Building Bazley's bound for ¹Ag, ³Bu and ¹Bu in He₂H₂⁴⁺ (trans chain, R = 1.5 bohr)

Two electrons move in the continuum around fixed nuclei: He(1), H(1), H(2) and He(2) form a chain with bonds R, bond angles of 120° and a dihedral angle of 180°, where R = 1.5. In atomic units Ĥ = h₁ + h₂ + 1/r₁₂, with h = −∇²/2 − 2/r_He(1) − 1/r_H(1) − 1/r_H(2) − 2/r_He(2). Energies omit the nuclear repulsion, 1/1.5 + 2·2/1.5 + 2·2/2.598 + 4/3.969 ≈ 5.881. The point group is C2h, with He(1) at (1.50, 1.30, 0), H(1) at (0.75, 0, 0), H(2) at (−0.75, 0, 0) and He(2) at (−1.50, −1.30, 0). In each of the sectors ¹Ag (totally symmetric), ³Bu (transforming like x) and ¹Bu, the levels are E₀ ≤ E₁ ≤ …, with each multiplet counted once. Which configurations carry the lower bound on E₀?

Bounds are rounded outwards (lower ones down, upper ones up). Gaps and percentages come from the printed numbers.

The states of h below −1.11 are counted by the eigenvalues above 1 of its Birman–Schwinger kernel. Expanding that in 1540 Sturmians, with a bound on the rest, shows that eigenvalue number 18 is at most 0.965, so there are only 17: 6×ag + 6×bu + 3×au + 2×bg. Gaussian orbitals |i⟩ approximate those, and 3×ag + 4×bu + bg + au more, marked °, allow for correlation. Bounds on their residuals prove h ≥ Σ eᵢ|i⟩⟨i| − 1.11(1 − P), where P projects on all 26. These are the main ones used below, with their radius about the centre of charge, their mean inverse distance from each kind of centre (which shows where they sit) and their e:

orbital | √⟨r²⟩ | ⟨1/r_He(1)⟩ | ⟨1/r_H(1)⟩ | e
1ag | 1.82 | 0.97 | 0.71 | −3.710
1bu | 2.00 | 1.11 | 0.59 | −3.606
2ag | 1.60 | 0.74 | 0.92 | −2.872
2bu | 1.80 | 0.52 | 0.84 | −2.254
3bu | 2.2 | 0.58 | 0.65 | −1.822
4ag | 2.8 | 0.39 | 0.45 | −1.654
4bu | 3.3 | 0.45 | 0.35 | −1.469
8ag° | 3.0 | 0.64 | 0.51 | −0.856
9ag° | 2.3 | 0.76 | 0.66 | −0.700
8bu° | 3.2 | 0.88 | 0.42 | −0.616

Without repulsion a configuration has its bare energy, the sum of its e. A state with an electron outside P is only known to lie above −3.710 − 1.11 = −4.820, a ceiling on every bound from these orbitals. Bazley's projection restores part of the repulsion: by Cauchy–Schwarz, 1/r₁₂ is at least the operator that is (Q r₁₂ Q)⁻¹ on a set Q of configurations and 0 elsewhere, so that replacement lowers every level. A bound is set either by an eigenvalue of the matrix inside Q or by something left outside. Q starts from the lowest configuration. Each later step adds the lowest one outside if that holds the bound down, and otherwise the one that gains most at that step. The first few give a certificate: with their bare energies D on a diagonal and a rounded matrix M ≥ Q r₁₂ Q, completing squares in D + M⁻¹ − x leaves as many negative ones as there are eigenvalues below x. That is done with the exact M⁻¹ and shown rounded, without terms under 0.0005, and rounding M and x can leave it a little below the table's row for the same configurations. The conclusions use each table's last row, and not these short certificates.

¹Ag has 9·10/2 (ag⊗ag) + 10·11/2 (bu⊗bu) + 4·5/2 (au⊗au) + 3·4/2 (bg⊗bg) = 116 configurations. From above, 256 correlated Gaussians give −7.0225, which leaves 0.3975 to recover from bare (1ag)².

added to Q | its bare energy | bound set by | E₀ ≥ | recovered
(1ag)² | −3.710 − 3.710 = −7.420 | (1bu)² | −7.212 | 52.3%
(1bu)² | −3.606 − 3.606 = −7.212 | Q's matrix | −7.039 | 95.8%
1ag 2ag | −3.710 − 2.872 = −6.582 | Q's matrix | −7.032 | 97.6%
1ag 4ag | −3.710 − 1.654 = −5.364 | Q's matrix | −7.030 | 98.1%
1ag 8ag° | −3.710 − 0.856 = −4.566 | Q's matrix | −7.029 | 98.4%
1ag 9ag° | −3.710 − 0.700 = −4.410 | Q's matrix | −7.028 | 98.6%
(2bu)² | −2.254 − 2.254 = −4.508 | Q's matrix | −7.028 | 98.6%
all 116 |  | Q's matrix | −7.026 | 99.1%

For the first three, with x = −7.033:

rows of M | rows of M⁻¹, to four decimals | diagonal of D + M⁻¹ − x
2.26  −1.11  0.30 | 0.5710  0.2666  0.0179 | 0.1840
−1.11  2.43  −0.78 | 0.2666  0.5932  0.1867 | 0.4142
0.30  −0.78  2.05 | 0.0179  0.1867  0.5562 | 1.0072

The quadratic form is about 1.007(v₃ + 0.018v₁ + 0.185v₂)² + 0.380(v₂ + 0.694v₁)² + 0.0011v₁². Outside Q nothing is below 1bu 2bu at −5.860, so E₀ ≥ −7.033, against the table's −7.032. Ignoring everything outside Q, (1ag)² alone, with its own ⟨r₁₂⟩, would give the false −7.420 + 1/2.256 ≈ −6.977. Using only M's diagonal would give −6.978, which is 0.0445 above the upper bound.

³Bu has 9·10 (ag⊗bu) + 4·3 (au⊗bg) = 102 configurations. From above, 256 correlated Gaussians give −7.0102, which leaves 0.3058 to recover from bare 1ag 1bu.

added to Q | its bare energy | bound set by | E₀ ≥ | recovered
1ag 1bu | −3.710 − 3.606 = −7.316 | Q's matrix | −7.027 | 94.5%
1bu 2ag | −3.606 − 2.872 = −6.478 | Q's matrix | −7.018 | 97.4%
1ag 3bu | −3.710 − 1.822 = −5.532 | Q's matrix | −7.016 | 98.1%
1bu 4ag | −3.606 − 1.654 = −5.260 | Q's matrix | −7.016 | 98.1%
1bu 8ag° | −3.606 − 0.856 = −4.462 | Q's matrix | −7.015 | 98.4%
2ag 3bu | −2.872 − 1.822 = −4.694 | Q's matrix | −7.015 | 98.4%
1ag 2bu | −3.710 − 2.254 = −5.964 | Q's matrix | −7.014 | 98.8%
all 102 |  | Q's matrix | −7.013 | 99.1%

For the first three, with x = −7.017:

rows of M | rows of M⁻¹, to four decimals | diagonal of D + M⁻¹ − x
3.46  −0.71  0.28 | 0.3070  0.0802  −0.0193 | 0.0080
−0.71  2.61  −0.45 | 0.0802  0.4159  0.0636 | 0.9549
0.28  −0.45  2.59 | −0.0193  0.0636  0.3992 | 1.8842

The quadratic form is about 1.884(v₃ − 0.010v₁ + 0.034v₂)² + 0.953(v₂ + 0.085v₁)² + 0.0010v₁². Outside Q nothing is below 1ag 2bu at −5.964, so E₀ ≥ −7.017, against the table's −7.016.

¹Bu has 9·10 (ag⊗bu) + 4·3 (au⊗bg) = 102 configurations. From above, 256 correlated Gaussians give −6.3997, which leaves 0.9163 to recover from bare 1ag 1bu.

added to Q | its bare energy | bound set by | E₀ ≥ | recovered
1ag 1bu | −3.710 − 3.606 = −7.316 | Q's matrix | −6.510 | 88.0%
1ag 4bu | −3.710 − 1.469 = −5.179 | Q's matrix | −6.504 | 88.6%
1bu 4ag | −3.606 − 1.654 = −5.260 | Q's matrix | −6.497 | 89.4%
1ag 8bu° | −3.710 − 0.616 = −4.326 | Q's matrix | −6.490 | 90.1%
1bu 8ag° | −3.606 − 0.856 = −4.462 | Q's matrix | −6.481 | 91.1%
2ag 3bu | −2.872 − 1.822 = −4.694 | 1bu 2ag | −6.478 | 91.5%
1bu 2ag | −3.606 − 2.872 = −6.478 | Q's matrix | −6.477 | 91.6%
all 102 |  | Q's matrix | −6.445 | 95.1%

For the first three, with x = −6.498:

rows of M | rows of M⁻¹, to four decimals | diagonal of D + M⁻¹ − x
1.242  −0.198  −0.175 | 0.8231  0.0602  0.0592 | 0.0051
−0.198  3.486  −0.793 | 0.0602  0.3082  0.0787 | 1.6272
−0.175  −0.793  3.241 | 0.0592  0.0787  0.3310 | 1.5690

The quadratic form is about 1.627(v₂ + 0.037v₁ + 0.048v₃)² + 1.565(v₃ + 0.036v₁)² + 0.0008v₁². Outside Q nothing is below 1bu 2ag at −6.478, so E₀ ≥ −6.498, against the table's −6.497.

Taking out of the full Q every configuration with an orbital of one symmetry lowers the bounds by:

orbitals | ¹Ag | ³Bu | ¹Bu
ag | 0.394 (to bare (1ag)²) | 0.303 (to bare 1ag 1bu) | 0.871 (to bare 1ag 1bu)
bu | 0.186 (to bare (1bu)²) | 0.303 (to bare 1ag 1bu) | 0.871 (to bare 1ag 1bu)
au | under 0.001 | under 0.001 | 0.005
bg | under 0.001 | under 0.001 | 0.005

The full bounds took 40 s. In the vector that attains each (uncertified), the slack comes from the projected repulsion and from replacing h by e. Those two parts reach from the unrounded bound up to that vector's own true energy, and so need not add up to the gap to the Gaussians' upper bound. That gap is also given relative to the ionization energy (the ion's ground energy, from a separate trial function, less this level's upper bound: −3.709 + 7.022 = 3.313 for ¹Ag, −3.709 + 7.010 = 3.301 for ³Bu, −3.709 + 6.399 = 2.690 for ¹Bu).

sector | leading weights | true − projected repulsion | ⟨h₁ + h₂⟩ − bare | gap
¹Ag | (1ag)² 0.646, (1bu)² 0.343, 1ag 2ag 0.0090 | 0.3161 − 0.3141 = 0.0020 | 0.0014 | 0.0035 (0.11%)
³Bu | 1ag 1bu 0.991, 1bu 2ag 0.0080, 1ag 3bu 0.00017 | 0.2967 − 0.2961 = 0.0006 | 0.0015 | 0.0028 (0.085%)
¹Bu | 1ag 1bu 0.876, 1bu 2ag 0.111 | 0.8079 − 0.7510 = 0.0569 | 0.0026 | 0.0453 (1.7%)